Shooting with a truncated series for a quadratic-plus-quartic potential in five dimensions

(a) A particle in five dimensions has H = −∇² + V with V = r⁴/2 + r² (ħ²/2m = 1). E₀ is its lowest energy with angular momentum ℓ = 1. Enclose E₀ with a few terms of a Taylor series.
(b) As in (a), with V = 2r⁴ + r².

Bounds are rounded outwards (lower ones down, upper ones up). Gaps and percentages come from the rounded numbers as printed.

(a) Writing ψ = rYf(r), with Y a spherical harmonic, makes f a radial function in 7 dimensions, with ∇²f = f″ + 6f′/r and weight r⁶.

Solve (H − E)Pφ = 0 by a series P = Σcₙrⁿ with c₀ = 1, and cut it off, leaving (H − E)Pφ = Rφ. If P > 0 and R ≥ 0, Barta's inequality gives E₀ ≥ E. If R ≤ 0 up to a first zero of P, then Pφ cut off there is a trial state, and E₀ ≤ E.

With E = 9 and φ = e^(−r²), n(n + 5)cₙ = (4n − 3)cₙ₋₂ − 3cₙ₋₄ + (1/2)cₙ₋₆. So c₂ = 5/14 and c₄ = (65/14 − 3)/36 = 23/504. Stopping there,
  P = 23r⁴/504 + 5r²/14 + 1 > 0
  R = 23r⁸/1008 + r⁶/24 + 65r⁴/168 ≥ 0
so E₀ ≥ 9.

With E = 11 and φ = e^(−r²), n(n + 5)cₙ = (4n − 5)cₙ₋₂ − 3cₙ₋₄ + (1/2)cₙ₋₆. So c₂ = 3/14, c₄ = (33/14 − 3)/36 = −1/56 and c₆ = (−19/56 − 9/14 + 1/2)/66 = −9/1232. Stopping there,
  P(3) = 1 + 27/14 − 81/56 − 6561/1232 < 0
  −R = 9r¹⁰/2464 − r⁸/77 + 45r⁶/1232 = (9/2464)r⁶(r² − 16/9)² + 277r⁶/11088 ≥ 0 up to r = 3
so E₀ ≤ 11.

So 9.00 ≤ E₀ ≤ 11.00, a gap of 19% of the height above the bottom of the well. Numerically (uncertified) E₀ ≈ 10.631. On the same scale the lower bound misses it by 15%, and the upper by 3.5%.

(b) With E = 29/2 and φ = e^(−7r²/4), n(n + 5)cₙ = (7n − 4)cₙ₋₂ − (45/4)cₙ₋₄ + 2cₙ₋₆. So c₂ = 10/14 = 5/7 and c₄ = (120/7 − 45/4)/36 = 55/336. Stopping there,
  P = 55r⁴/336 + 5r²/7 + 1 > 0
  R = 55r⁸/168 − 185r⁶/448 + 31r⁴/168 = (55/168)r⁴(r² − 111/176)² + 25691r⁴/473088 ≥ 0
so E₀ ≥ 29/2 = 14.5.

With E = 46/3 and φ = e^(−5r²/4), n(n + 5)cₙ = (5n − 47/6)cₙ₋₂ − (21/4)cₙ₋₄ + 2cₙ₋₆. So c₂ = (13/6)/14 = 13/84 and c₄ = (949/504 − 21/4)/36 = −1697/18144. Stopping there,
  P(3) = 1 + 39/28 − 1697/224 < 0
  −R = 1697r⁸/9072 − 19367r⁶/24192 + 13775r⁴/15552 = (1697/9072)r⁴(r² − 13/6)² + 2185r⁶/217728 + 1241r⁴/163296 ≥ 0 up to r = 3
so E₀ ≤ 46/3 < 15.34.

So 14.50 ≤ E₀ ≤ 15.34, a gap of 5.6% of the height above the bottom of the well. Numerically (uncertified) E₀ ≈ 14.984. On the same scale the lower bound misses it by 3.2%, and the upper by 2.4%.